Bounds on the inversion barrier of fluoramine

NH₂F has the mirror plane yz, with z pointing from N to F and the NH₂ bisector tilted by ω from −z towards +y. The geometries, and the symmetries whose lowest states are wanted, are (each labelled in its own group):
ω | N–H | N–F | ∠HNH | state | configuration
0° | 1.01 Å | 1.38 Å | 131° | ¹A₁ in C₂v | 3a₁² 4a₁² 1b₁² 5a₁² 1b₂² 2b₁² 2b₂²
20° | 1.01 Å | 1.38 Å | 128° | ¹A′ in Cs | 3a′² 4a′² 1a″² 5a′² 6a′² 2a″² 7a′²
70° | 1.03 Å | 1.42 Å | 104° | ¹A′ in Cs | 3a′² 4a′² 1a″² 5a′² 6a′² 2a″² 7a′²

At each geometry Ĥ is the Coulomb Hamiltonian of 14 electrons (4 more are frozen) in 10 orbitals: the highest occupied orbitals of restricted Hartree–Fock in cc-pVTZ, and the virtual combinations that complete the STO-3G space by largest overlap. Its rounded integrals define a finite-basis problem, not the continuum one. Bound the energy differences, in mEh, from k Lanczos steps on each Hartree–Fock (HF) determinant. Bounds are rounded outwards. Widths are taken from the printed bounds; other table entries, intermediate steps and diagnostics use unrounded values.

As exceptions, Ritz differences, bounds on differences and percentages based on them come from bounds that are already rounded. The percentage after “at least” is rounded down.

Count each spectrum from its own HF energy (−155.023 Eh at 70°), so that the first Lanczos element is a₁ = 0. Later diagonal elements are a_k, and off-diagonal ones b_k. β is the second level rounded down, proved by an untimed Cholesky factorization of the whole matrix with its lowest state lifted. Percentages are the largest uncertified weights of excitations.
ω | HF energy | states | second level | β | largest part of b₁² | b₁ | a₂ | b₂
0° | 23.01928 | 1338 | 61% 2b₂² → 6a₁² | 602 | 13% 5a₁² → 6a₁² | 379.12 | 2137.47 | 752.50
20° | 19.69826 | 2528 | 85% 7a′ → 8a′ | 263 | 9.2% 5a′² → 8a′² | 380.59 | 2131.61 | 754.87
70° | 0 | 2528 | 86% 7a′ → 8a′ | 282 | 8.2% 6a′² → 8a′² | 390.40 | 2020.71 | 774.77

The lowest Ritz value U is an upper bound, and Temple's U − σ²/(β − U) a lower one. Lehmann's, the best from the same moments, is the lowest level after adding the diagonal element that makes β an eigenvalue. Take k = 2. At 70°, U = 2020.71/2 − √(2020.71²/4 + 390.40²) ≈ −72.80, with the residual σ = 774.77×72.80/√(390.40² + 72.80²) = 142.03, so Temple gives −72.80 − 142.03²/354.80 ≈ −129.7. Lehmann's extra element is 282 + 774.77²/(2020.71 − 282 + 390.40²/282) = 545.4, which gives −122.5. At 0°, U = 2137.47/2 − √(2137.47²/4 + 379.12²) ≈ −65.25, with the residual σ = 752.50×65.25/√(379.12² + 65.25²) = 127.64, so Temple gives −65.25 − 127.64²/667.25 ≈ −89.7. Lehmann's extra element is 602 + 752.50²/(2137.47 − 602 + 379.12²/602) = 921.2, which gives −86.5.

To enclose the difference between 0° and 70° (uncertified, 32.86), start from that of the HF energies, add a bound on the first one's correlation energy, and subtract the opposite bound on the second's. The correlation energies shown use Lehmann's bound:
k | ms | correlation, 70° | correlation, 0° | Ritz difference (no bound) | Temple | Lehmann | width/difference
1 | 10 | [−540.5, 0] | [−238.8, 0] | 23.0 | [−215.8, 563.6] | [−215.8, 563.6] | 24
2 | 21 | [−122.5, −72.8] | [−86.5, −65.2] | 30.6 | [6.1, 87.6] | [9.3, 80.4] | 2.2
3 | 31 | [−89.7, −80.2] | [−74.9, −70.9] | 32.32 | [27.0, 44.7] | [28.3, 41.9] | 0.41
4 | 41 | [−84.1, −81.7] | [−73.04, −72.11] | 32.61 | [31.22, 36.01] | [31.67, 35.01] | 0.10
6 | 63 | [−82.63, −82.28] | [−72.59, −72.47] | 32.83 | [32.57, 33.53] | [32.70, 33.18] | 0.015
8 | 84 | [−82.444, −82.370] | [−72.552, −72.533] | 32.86 | [32.797, 33.025] | [32.837, 32.931] | 0.0029

Against the uncertified −82.39 and −72.543, the printed upper bounds at k = 4 are off by 0.69 and 0.433, which cancel to 0.257 in their difference. In the enclosure they add, along with Lehmann's 1.71 and 0.497, to 3.33 before its own rounding. The first row to prove that 0° lies above 70° is k = 2. Correlation within this space raises the difference by at least 42%.

ω | largest weights (uncertified) | correlation, k = 8 | above 70° | kJ/mol | CCSD(T), kJ/mol
0° | 96% RHF | [−72.552, −72.533] | [32.837, 32.931] | [86.21, 86.47] | 69.9
20° | 96% RHF | [−73.402, −73.339] | [28.666, 28.804] | [75.26, 75.63] | 61.5
70° | 95% RHF | [−82.444, −82.370] | 0 | 0 | 0

No other symmetry of the same spin in this space falls below these bounds. So in this model any path from 70° through the 0° geometry climbs at least 86.21 kJ/mol; other paths are not bounded. The last column, uncertified, correlates the valence electrons in all of cc-pVTZ. It puts 0° 19% below the middle of its interval, an effect of the small space that the bounds do not cover.